How strongly can electrons and light ions of charge 2 bind?

Electrons of charge −1 and mass 1 neutralize ions of charge 2 and mass 2, in three dimensions, with Coulomb forces, in Hartree units. Both are fermions, whose numbers of flavours (spins and valleys, electrons first) are (2, 2), (2, 4), (4, 4), (6, 4) or (12, 8). We bound e, the least energy per ion over all numbers of particles.

The ratios of lower to upper bounds come from the printed numbers, and are rounded up.

Freeze one species, and let the other, with ν flavours and density ρ, move among them. By the Lieb–Thirring inequality its kinetic energy is at least K∫ρ^(5/3), with K = 0.3(6π²/(1.456ν))^(2/3)/m, where the geometric mean mass m is 1 for electrons and 2 for ions. Each step is rounded to the safe side.

Baxter's inequality bounds the whole Coulomb energy by −pΣ1/Dᵢ, Dᵢ being a moving particle's distance to the nearest frozen one, and p = 5 for electrons or 8 for ions. Add and subtract μ for each moving particle. Minimizing over ρ, the well (p/r − μ)₊ around each frozen particle costs at most w/√μ, with w = (π²/2)(0.6/K)^(3/2)p³. So e ≥ −2μ − w/√μ for electrons, and −μ − 2w/√μ for ions.

Flavours | (2, 2) | (2, 4) | (4, 4) | (6, 4) | (12, 8)
electrons move: K | 2.235 | 2.235 | 1.408 | 1.074 | 0.6769
w | 85.81 | 85.81 | 171.6 | 257.6 | 514.8
best μ | 7.72 | 7.72 | 12.3 | 16.1 | 25.5
e ≥ | −46.4 | −46.4 | −73.6 | −96.4 | −153
ions move: K | 1.117 | 0.7040 | 0.7040 | 0.7040 | 0.4434
w | 994.7 | 1988 | 1988 | 1988 | 3978
best μ | 99.6 | 158 | 158 | 158 | 251
e ≥ | −299 | −475 | −475 | −475 | −754

Thomas–Fermi theory keeps the screening. By Teller's theorem its molecules lie above their separate atoms. For an atom of charge z, any screened potential zχ(br)/r with χ(0) = 1 gives E ≥ −1.6π(0.6/K)^(3/2)z^(5/2)I/√b − z²bJ/2, with I = ∫χ^(5/2)dy/√y and J = ∫χ′²dy. The best b turns that into −cz^(7/3)/K.

χ(y) | I, a Beta function | J | c ≤
(1 − y)², cut at 1 | B(1/2, 6) = 0.7388 | 4/3 | 2.376
(1 − y)⁷, cut at 1 | B(1/2, 37/2) = 0.4149 | 49/13 | 2.287
(1 + y)^(−2) | B(1/2, 9/2) = 0.8590 | 4/5 | 2.216
(1 + y)^(−7/2) | B(1/2, 33/4) = 0.6265 | 49/32 | 2.229

By the Lieb–Oxford inequality, exchange and correlation gain at most 1.64∫ρ^(4/3). A share x of the kinetic energy caps that at 1.64²/(4xK) for each moving particle (all for unit charge; moving ions have z = 1/2, and 16 times the energy). So e ≥ −a/(1 − x) − s/x, which at best is −(√a + √s)², with the atoms' a = 11.17/K and s = 1.3448/K for electrons, and 14.08/K and 10.7584/K for ions. Finally, split H = (T₁ + θV) + (T₂ + (1 − θ)V) to use both kinetic energies. Bounds −A and −B go with the coupling's square, so e ≥ −θ²A − (1 − θ)²B, or −AB/(A + B) at best.

Flavours | (2, 2) | (2, 4) | (4, 4) | (6, 4) | (12, 8)
electrons move: a | 4.998 | 4.998 | 7.934 | 10.41 | 16.51
s | 0.6018 | 0.6018 | 0.9552 | 1.253 | 1.987
e ≥ | −9.07 | −9.07 | −14.4 | −18.9 | −30.0
ions move: a | 12.61 | 20.00 | 20.00 | 20.00 | 31.76
s | 9.632 | 15.29 | 15.29 | 15.29 | 24.27
e ≥ | −44.3 | −70.3 | −70.3 | −70.3 | −112
electrons' θ, by Teller | 0.83 | 0.89 | 0.83 | 0.79 | 0.79
e ≥, both, by Baxter | −40.2 | −42.3 | −63.8 | −80.2 | −128
e ≥, both, by Teller | −7.53 | −8.04 | −12.0 | −14.9 | −23.7

From above, distant atoms with two electrons in one spherical 1s orbital and the direction-averaged reduced mass 2/3 give e ≤ −1.898. Fermi seas at ion density n give tn^(2/3) − un^(1/3), or −u²/(4t) at best.

Flavours | (2, 2) | (2, 4) | (4, 4) | (6, 4) | (12, 8)
t, kinetic | 10.56 | 10.02 | 6.647 | 5.287 | 3.331
u, exchange | 4.815 | 4.205 | 3.821 | 3.635 | 2.885
e ≤, seas | −0.548 | −0.441 | −0.549 | −0.624 | −0.624
best lower/best upper | 3.97 | 4.24 | 6.33 | 7.86 | 12.5

So the matter is stable, and its binding is known to within a factor that runs from 3.97 to 12.5.